Two-dimensional OH⁸⁺ at a bond length of 0.25, odd in x: finding a lower bound with a short, complete proof

An electron moves in the xz plane around two fixed nuclei on the z axis: A, of charge 8, at z = −0.125, and B, of charge 1, at z = 0.125. Its distances are a from A and b from B. E is the lowest level that is odd in x. In atomic units, without the constant Coulomb energy between A and B,
  H = −∇²/2 + V, with V = −8/a − 1/b.
A large variational calculation gives E ≈ −17.0054 (computed), and the continuum for this symmetry starts at 0. The task is to prove a lower bound without a basis set.

The configurations are |a − b| ≤ 0.25 ≤ a + b. Let c = (a² + b² − 0.0625)/(2ab), the cosine of the angle between the directions to A and B. The lowest state is unique and has no nodes beyond those that its symmetry forces, so it is χ times a function of a and b, where χ = x. As ∇²χ = 0, ∇²(χf) = χΔf, where Δf = ∇²f + 2∇χ·∇f/χ. Then
  |∇a|² = 1, |∇b|² = 1, ∇a·∇b = c, Δa = 3/a, Δb = 3/b.

The local energy of φ = χ exp(−S) is
  W = Hφ/φ = V + ΔS/2 − |∇S|²/2.
For any state ψ of this form, integration by parts gives ⟨ψ|H − W|ψ⟩ = ∫|∇ψ − ψ∇φ/φ|²/2 ≥ 0, so E ≥ inf W (Barta's inequality). Here S must be finite inside the region. It may have cusps, but no kink across a line, which would add a delta function to W. To be checked by hand, the proof must be short, so allow at most 30 terms in the numerator of W minus a constant, as one fraction in a and b. Limits are for ε → 0⁺. Proved bounds are rounded outwards.

A beam search adds simple terms to S one at a time, within that limit, with constants sized from the variational calculation. At each step it keeps up to three forms of S, judged by their gap to the computed E and the length of the numerator, and in all it tries about 60. The steps below retrace the start of the winning form, and show in hindsight that all but the last fall short of the final bound. Each new term is compared with others that are picked afterwards, from those that do clearly worse, or from the best few of those that are too long for the search.

Start with S = αa + βb, for which
  W = (3α − 16)/(2a) + (3β − 2)/(2b) − α²/2 − β²/2 − αβc.
A search over simple configurations finds a few that bound inf W from above.
  At a = 0.45, b = 0.2 (on the axis, on the side of B), W is W₁ = −α²/2 − αβ − β²/2 + 10α/3 + 15β/2 − 205/9.
  At a = 0.2, b = 0.45 (on the axis, on the side of A), W is W₂ = −α²/2 − αβ − β²/2 + 15α/2 + 10β/3 − 380/9.
So inf W ≤ W₁/2 + W₂/2 = −α²/2 − αβ − β²/2 + 65α/12 + 65β/12 − 65/2 = −5135/288 − (12α + 12β − 65)²/288. Whatever the coefficients, that is at most −17.82.

Some candidates for a term γf, with all the coefficients optimized (computed):
  f | terms in the numerator | best γ | inf W
  a²/(0.3 + a) | 18 | no gain (meaning under about 1% of what is left to gain)
  ab/(a + b) | 20 | 0.85 | −17.44
  1/(a² + b²) | 43 | no gain
  b/(0.3 + a) | 21 | −0.19 | −17.95
  ln(0.1 + ab) | 20 | 0.14 | −17.65
  (a − b)² | 15 | −0.38 | −17.17
The winning form has f = (a − b)², for which Δf = 16 − 6a/b − 6b/a − 4c, so that S = αa + βb + γ(a − b)².
The winning form has one more term, ln(a + b), which raises inf W to about −17.094 (computed). But no short proof is found beyond this step, so stop here.
This step's optimum has α ≈ 5.23, β ≈ 0.528 and γ ≈ −0.384. To leave room to round the coefficients, aim for E ≥ −17.2.

Round the coefficients to fractions one at a time, optimizing the rest again. Repeat with larger denominators, and keep the shortest proof found. With S = 157a/30 + 8b/15 − 2(a − b)²/5,
  ∂S/∂a = 157/30 − 4(a − b)/5
  ∂S/∂b = 8/15 + 4(a − b)/5
  ΔS = 157/(10a) + 8/(5b) − 32/5 + 12a/(5b) + 12b/(5a) + 8c/5
Multiply W + 17.2 by D = 3600ab, which is positive, one part at a time:
  D(V + 17.2) = −3600a − 28800b + 61920ab
  DΔS/2 = −90 + 2880a + 28260b + 5760a² − 11520ab + 5760b²
  D|∇S|²/2 = 2ab(157 − 24a + 24b)² + (157 − 24a + 24b)(2 + 3a − 3b)(−1 + 16a² + 16b²) + 128ab(2 + 3a − 3b)²
    = −314 − 423a + 423b + 5096a² + 49666ab + 5096b² + 6768a³ − 20304a²b + 20304ab² − 6768b³ − 1152a⁴ + 4608a³b − 6912a²b² + 4608ab³ − 1152b⁴
  N = D(W + 17.2) = 224 − 297a − 963b + 664a² + 734ab + 664b² − 6768a³ + 20304a²b − 20304ab² + 6768b³ + 1152a⁴ − 4608a³b + 6912a²b² − 4608ab³ + 1152b⁴
Put a = 1/4 − v/4 + w and b = v/4 + w, with 0 ≤ v ≤ 1 and w ≥ 0. Then
  8N = 720 + 3159v − 5956w − 8991v² + 16496w² + 5616v³ + 576v⁴
    Its terms come closest to cancelling near v = 0.75, w = 0.18, so try simple squares, including some that are small there, and choose among them by linear programming:
    = 351v(3 − 4v)² + 136(2 − 11w)² + 143(1 − 2v²)² + 33 + 28w + 5v² + 40w² + 4v⁴
In the final forms, every term is a product of squares and of factors that are nonnegative in the allowed ranges, so W ≥ −17.2 everywhere, and E ≥ −17.2.